10 repelling beads joined by 11 springs

Classical beads a to j move in a plane. Each of the springs ab, ag, ah, bc, bd, be, ef, ei, ej, fg, fh has the energy r²/2, and each of the 45 pairs of beads adds −ln r, r being their distance. Springs can cross. Enclose the lowest energy E₀.

Bounds are rounded outwards (lower ones down, upper ones up), the best c down, and energies in other dimensions up. Unless stated otherwise, gaps come from the printed bounds.

For any w > 0, −ln r ≥ m(w) − wr²/2 with m = (1 + ln w)/2, and equality at w = 1/r². Giving each pair a weight w leaves Σ m(w) plus a quadratic form in the positions, with the matrix Ω = L − L(w), where L is the springs' graph Laplacian and L(w) that of the weights. So Ω ⪰ 0 proves E₀ ≥ Σ m(w).

Equal weights. The degrees are 3, 4, 1, 1, 4, 3, 2, 2, 1, 1, and det(λ − L) = λ(λ − 1)²(λ − 2)(λ − 5)(λ² − 4λ + 2)(λ³ − 9λ² + 20λ − 8). Its lowest nonzero root, 0.5107, must cover the eigenvalue 10w of L(w), so w = 0.05107 and E₀ ≥ −44.43.

Paths. There are 11, 18, 16 pairs at graph distances D = 1, 2, 3. Try w = c/D². By Cauchy–Schwarz a pair's r² is at most D times the sum of r² along a shortest path, so it loads each spring there by c/D, shared equally among such paths. The loads, divided by c, are
be: 1 + 6/2 + 8/3 = 6.6667
ab ef: 1 + 5/2 + 6/3 = 5.5
bc bd ei ej: 1 + 3/2 + 5/3 = 4.1667
ag ah fg fh: 1 + 2/2 + 2/3 = 2.6667
Loads up to 1 keep Ω ⪰ 0, so c ≈ 0.1500. The unrounded c gives m ≈ −0.44856, −1.14171, −1.54717 and E₀ ≥ −50.24. Testing Ω directly allows c = 0.2574, for −38.09.

Free weights. E is convex in the Gram matrix of the beads, so its minimum in 9 dimensions is easy to find, and its unrounded distances give the best w, here rounded down.
pairs | D | r | w | m | r in 2D
ab ef | 1 | 2.439 | 0.168 | −0.3919 | 2.44
ag ah fg fh | 1 | 1.552 | 0.414 | 0.0591 | 1.17–1.87
bc bd ei ej | 1 | 1.961 | 0.259 | −0.1755 | 1.93–1.97
be | 1 | 2.842 | 0.123 | −0.5478 | 2.85
ac ad fi fj | 2 | 3.941 | 0.0643 | −0.8721 | 3.56–4.33
ae bf | 2 | 3.391 | 0.0869 | −0.7215 | 3.36
af | 2 | 1.953 | 0.262 | −0.1697 | 1.87
bg bh eg eh | 2 | 3.708 | 0.0727 | −0.8107 | 3.61–4.03
bi bj ce de | 2 | 4.435 | 0.0508 | −0.9899 | 4.09–4.82
cd ij | 2 | 2.097 | 0.227 | −0.2414 | 1.90
gh | 2 | 1.507 | 0.44 | 0.0895 | 1.13
ai aj cf df | 3 | 5.138 | 0.0378 | −1.1377 | 5.03–5.23
cg ch dg dh gi gj hi hj | 3 | 5.270 | 0.036 | −1.1621 | 4.65–5.96
ci cj di dj | 3 | 5.761 | 0.0301 | −1.2516 | 4.56–6.77
Ω has the diagonal 1.451, 2.857, 0.229, 0.229, 2.857, 1.451, 0.443, 0.443, 0.229, 0.229, and exact elimination finds only the positive pivots 1.45, 2.38, 0.02, 0.004, 0.234, 0.241, 0.002, 0.0007, 0.001. So E₀ ≥ −33.35. Weights of 14 digits (<0.01 s) give −33.32, and with the best of 150 descents in 2D,
−33.32 ≤ E₀ ≤ −32.76.

Relative to the spring energy, which the virial theorem fixes at 22.5, the gap is 52% with equal weights, 78% with paths, 24% with the best c and 2.5% with free weights. The relaxed optimum spans 5 dimensions (numerically), with Σx² = 36.9, 31.5, 2.20, 2.20, 1.14 along its principal axes. The trial has Σx² = 39.8, 35.7. Of the gap, from unrounded values, 5.3% is the quadratic form Ω, and the tangents lose 94.7%, led by the rows of ag (37.5%), ci (13.9%) and gh (12.4%). The best energies found in 1D (−23.58) and in 3D (−33.30) obey the same bound.